Temple and Schur bounds for Fe₅ as a sulfide-bridged cubane with a dangling site

Sites 1, 2, 3 are Fe²⁺ (s = 2); sites 4, 5 are Fe³⁺ (s = 5/2). H = Σ J Sᵢ·Sⱼ over 7 bonds (model values, cm⁻¹):
J = 250 on 1–4, 2–4, 4–5
J = 200 on 3–4
J = 50 on 1–2, 1–3, 2–3
Bound E(S), the lowest energy of total spin S, and find the ground state's spin.

Bounds are rounded outwards (lower ones down, upper ones up), and the squared elements w and the terms of Schur's sum are rounded up. Errors and differences come from the printed numbers.

With S(…) summing spins, H is H₀ = 50 S₁·S₃ + 50 S(1,3)·S₂ + 250 S(1,2,3,5)·S₄ plus V = −50 S₃·S₄. If S(1,3), S(1,2,3) and S(1,2,3,5) have spins a, b and c, H₀ has Kambe's levels ε = 25 b(b+1) − 125 c(c+1) + 125 S(S+1) − 1543.75. Also −50 S₃·S₄ ≥ −50×2×(5/2) = −250.

By Weyl, a sector's nth level is at least its nth ε − 250; ρ is this bound for n = 2. Its first Kambe state has ⟨H⟩ = η ≥ E, where each bond of V adds J × projection factors × the dot product of the groups it joins. V's squared elements w to other states follow from 6j symbols, and only nonzero ones are listed. Temple gives E ≥ η − Σw/(ρ − η) if η < ρ. The Schur complement gives E ≥ L if L < ρ and Σ w/(ε − 250 − L) ≤ η − L.

S = 6, 53 multiplets: (a, b, c) = (4, 6, 17/2) at ε = −5337.5, (3, 5, 15/2) at −3512.5, (4, 5, 15/2) at −3512.5, (4, 6, 15/2) at −3212.5, …
  η = −5337.5 − 50×(4/17)×(−95/4), between −5058.089 and −5058.088, and ρ = −3762.5.
  To (3, 5, 15/2) at −3512.5: w = 50²×135/68 < 4964
  To (4, 5, 15/2) at −3512.5: w = 50²×45/68 < 1655
  To (4, 6, 15/2) at −3212.5: w = 50²×225/578 < 973.2
  Temple: E ≥ −5058.089 − 7592.2/1295.588 ≥ −5063.95.
  Schur: L = −5063.79 works, as 4964/1301.29 + 1655/1301.29 + 973.2/1601.29 ≤ 3.815 + 1.272 + 0.608 = 5.695 ≤ 5.701.

S = 5, 70 multiplets: (a, b, c) = (3, 5, 15/2) at ε = −5012.5, (4, 5, 15/2) at −5012.5, (4, 6, 15/2) at −4712.5, (2, 4, 13/2) at −3387.5, …
  η = −5012.5 − 50×(1/5)×(−85/4) = −4800. The lowest ε is degenerate, so Weyl's E ≥ −5262.5 stands.

S = 4, 82 multiplets: (a, b, c) = (2, 4, 13/2) at ε = −4637.5, (3, 4, 13/2) at −4637.5, (4, 4, 13/2) at −4637.5, (3, 5, 13/2) at −4387.5, …
  η = −4637.5 − 50×(2/13)×(−75/4), between −4493.27 and −4493.269. The lowest ε is degenerate, so Weyl's E ≥ −4887.5 stands.

Diagonalization certifies −5062.5480 ≤ E(6) ≤ −5062.5479. Errors from that upper end, relative to η − E ≈ −5058.088 + 5062.5479 = 4.4599, with Schur and Ritz keeping the lowest Kambe states exactly:
  Weyl: ≥ −5587.5 (11770%)
  Temple: ≥ −5063.95 (31%)
  1 state: ≥ −5063.79 (28%), ≤ −5058.088 (100%)
  3 states: ≥ −5062.69 (3.2%), ≤ −5062.01 (12%)
  7 states: ≥ −5062.5483 (<0.01%), ≤ −5062.5446 (0.074%)
Second-order perturbation theory, −5058.088 − 4964/1825 − 1655/1825 − 973.2/2125 ≈ −5062.17, is too high by 8.5% of η − E.

For other spins Weyl gives E(3) ≥ −4462.5 from (1, 3, 11/2), E(2) ≥ −3987.5 from (0, 2, 9/2), E(7) ≥ −3837.5 from (4, 6, 17/2), and no less for the rest. That leaves S = 5 and 6 open. With every sector diagonalized, E(6) ≤ −5062.5479 and any other spin has E ≥ −4834.856, so 6 is lowest, by at least 227.6919 cm⁻¹.